Ground-state bootstrap of coupled anharmonic modes

On the whole of ℝ², with ħ = 1, H = ½(p_x² + p_y²) + V and
  V = x² + 0.5x⁴ + 2y² + 0.5y⁴ − x²y + xy + 0.5xy².
Bound the ground energy E₀ on both sides.

Bounds, including derived ones, are rounded outwards (lower ones down, upper ones up). Widths, growth factors and percentages come from the printed numbers, and keep two significant digits.

The partial derivatives of V are
  V_x = 2x³ − 2xy + 0.5y² + 2x + y
  V_y = 2y³ − x² + xy + x + 4y
Stationarity, ⟨[H, O]⟩ = 0, gives
  O = xp_x: ⟨p_x²⟩ = 2⟨x⁴⟩ − 2⟨x²y⟩ + 0.5⟨xy²⟩ + 2⟨x²⟩ + ⟨xy⟩
  O = yp_y: ⟨p_y²⟩ = 2⟨y⁴⟩ − ⟨x²y⟩ + ⟨xy²⟩ + ⟨xy⟩ + 4⟨y²⟩
  O = p_x: 2⟨x³⟩ − 2⟨xy⟩ + 0.5⟨y²⟩ + 2⟨x⟩ + ⟨y⟩ = 0
  O = p_y: 2⟨y³⟩ − ⟨x²⟩ + ⟨xy⟩ + ⟨x⟩ + 4⟨y⟩ = 0
So E₀ = ⟨ε⟩, with ε = 1.5x⁴ + 1.5y⁴ − 2.5x²y + 1.25xy² + 2x² + 2xy + 4y².

Every state has ⟨O†O⟩ ≥ 0, and the ground state also has ⟨O†[H, O]⟩ ≥ 0, as O cannot lower its energy. For O = ∂_x + W, with a polynomial W, these are ⟨P⟩ ≥ 0 and ⟨N⟩ ≥ 0, where
  P = xV_x + W² − W_x, N = ½V_xx − 2WV_x + 0.5|∇W|², and likewise in the other variables.

From below:
  O = ∂_x + 0.03 + 1.6x + 0.29y + 0.31y²: P₁ = 2x⁴ + 0.0961y⁴ − 2x²y + 1.492xy² + 0.1798y³ + 4.56x² + 1.928xy + 0.1027y² + 0.096x + 0.0174y − 1.5991
  O = ∂_y − 0.01 + 0.26x + 2.1y − 0.48x² + 0.03y²: P₂ = 0.2304x⁴ − 0.0288x²y² + 2.0009y⁴ − 0.2496x³ − 3.016x²y + 1.0156xy² + 0.126y³ + 0.0772x² + 2.092xy + 8.4094y² − 0.0052x − 0.102y − 2.0999
  ε − 0.5P₁ − 0.5P₂ = 0.3848x⁴ + 0.0144x²y² + 0.4515y⁴ + 0.1248x³ + 0.008x²y − 0.0038xy² − 0.1529y³ − 0.3186x² − 0.01xy − 0.25605y² − 0.0454x + 0.0423y + 1.8495
This equals 1.727 + vᵀGv, where the positive pivots of G's Gaussian elimination show that it is a sum of squares:
  v = (y², x², y, x, 1), G = [0.4515, 0.0072, −0.07645, −0.0019, −0.14; 0.0072, 0.3848, 0.004, 0.0624, −0.17; −0.07645, 0.004, 0.02395, −0.005, 0.02115; −0.0019, 0.0624, −0.005, 0.0214, −0.0227; −0.14, −0.17, 0.02115, −0.0227, 0.1225], pivots ≈ 0.45, 0.38, 0.011, 0.0078, 0.0041
Hence E₀ ≥ 1.727.

From above:
  O = ∂_x + 2.3x − 0.1y: N₃ = −9.2x⁴ + 0.4x³y + 9.2x²y − 2.7xy² + 0.1y³ − 6.2x² − 4.2xy + 0.2y² − y + 3.65
  O = ∂_y − 0.1x + 2.5y: N₄ = 0.4xy³ − 10y⁴ − 0.2x³ + 5.2x²y − 5xy² + 0.2x² − 4.2xy − 17y² + 0.5x + 5.13
  −ε − 0.24N₃ − 0.23N₄ − 0.03V_x + 0.04V_y = 0.708x⁴ − 0.096x³y − 0.092xy³ + 0.8y⁴ − 0.014x³ − 0.904x²y + 0.548xy² + 0.056y³ − 0.598x² + 0.074xy − 0.153y² − 0.135x + 0.37y − 2.0559
This equals −2.3 + vᵀGv:
  v = (y², xy, x², y, x, 1), G = [0.8, −0.046, −0.06, 0.028, 0.22, −0.2; −0.046, 0.12, −0.048, 0.054, −0.059, 0.044; −0.06, −0.048, 0.708, −0.393, −0.007, −0.34; 0.028, 0.054, −0.393, 0.247, −0.007, 0.185; 0.22, −0.059, −0.007, −0.007, 0.082, −0.0675; −0.2, 0.044, −0.34, 0.185, −0.0675, 0.2441], pivots ≈ 0.80, 0.12, 0.68, 0.022, 0.0029, 0.0052
Hence E₀ ≤ 2.3.

Give weight 1 to x and y and weight 2 to each momentum. Both conditions, for all O up to a total weight, and stationarity, for products of two such O, form a semidefinite program in the moments. Its least and greatest ⟨H⟩ bound E₀, and its duals are checked exactly. The width between the bounds is relative to the zero-point energy, E₀ − min V ≈ 1.88.

constraints | free moments | lower | upper | width | seconds
⟨V⟩ with position moments only | 14 | −0.0001 | none | — | 0.01
weight 2, without ⟨O†[H, O]⟩ ≥ 0 | 11 | 1.74 | none | — | 0.02
weight 2 (8 operators) | 17 | 1.74 | 2.15 | 0.22 | 0.02
weight 3 (16 operators) | 35 | 1.87819 | 1.8866 | 0.0045 | 0.07
weight 4 (30 operators) | 52 | 1.8790809 | 1.879139 | 3.1×10⁻⁵ | 0.4
weight 5 (50 operators) | 85 | 1.87908346 | 1.87908350 | 2.1×10⁻⁸ | 2

Trial states give E₀ ≤ 1.908 (Hartree product) and E₀ ≤ 1.87908348 (44 oscillator states a variable). The bootstrap's upper bound passes the first at weight 3.

With constraints left out at weight 3, each bound's distance from the opposite end of the best interval, [1.87908346, 1.87908348], grows by the factor in brackets:

restriction | lower | upper
momenta appear in no product | 1.8749 (×4.7) | 2.09 (×28)
no O above weight 2 mixes variables | 1.8777 (×1.5) | 1.901 (×2.9)
⟨O†O⟩ only without momenta | 1.01 (×970) | 2.03 (×20)
⟨O†[H, O]⟩ ≥ 0 only to weight 2, stationarity kept | 1.74 (×160) | 2.15 (×36)
no O of weight 3 acts on x | 1.798 (×91) | 2.04 (×21)

The same constraints bound other means. The further columns are uncertified.

mean of | certified at weight 3 | a loose optimum at weight 2, without ⟨O†[H, O]⟩ ≥ 0 | Hartree product state
x | [−0.0773, −0.0723] | −0.086 | −0.051
y | [0.0743, 0.0771] | 0.089 | 0.062
x² | [0.2862, 0.2913] | 0.34 | 0.27
y² | [0.2320, 0.2344] | 0.26 | 0.22
xy | [−0.0461, −0.0433] | −0.063 | −0.0032
x⁴ | [0.2372, 0.2467] | 0.13 | 0.21
p_x² | [0.9140, 0.9238] | 0.78 | 0.93

The covariance of x and y is in [−0.0408, −0.0373], so they are anticorrelated. The variance of y is at least 0.226, so the dipole sum rule makes its polarizability at least 4 × 0.226² ≥ 0.204. A Gaussian with variances 0.27 and 0.22, centred at (−0.05, 0.06), gives E₀ ≤ 1.9123, above the best upper bound by 1.8% of the zero-point energy.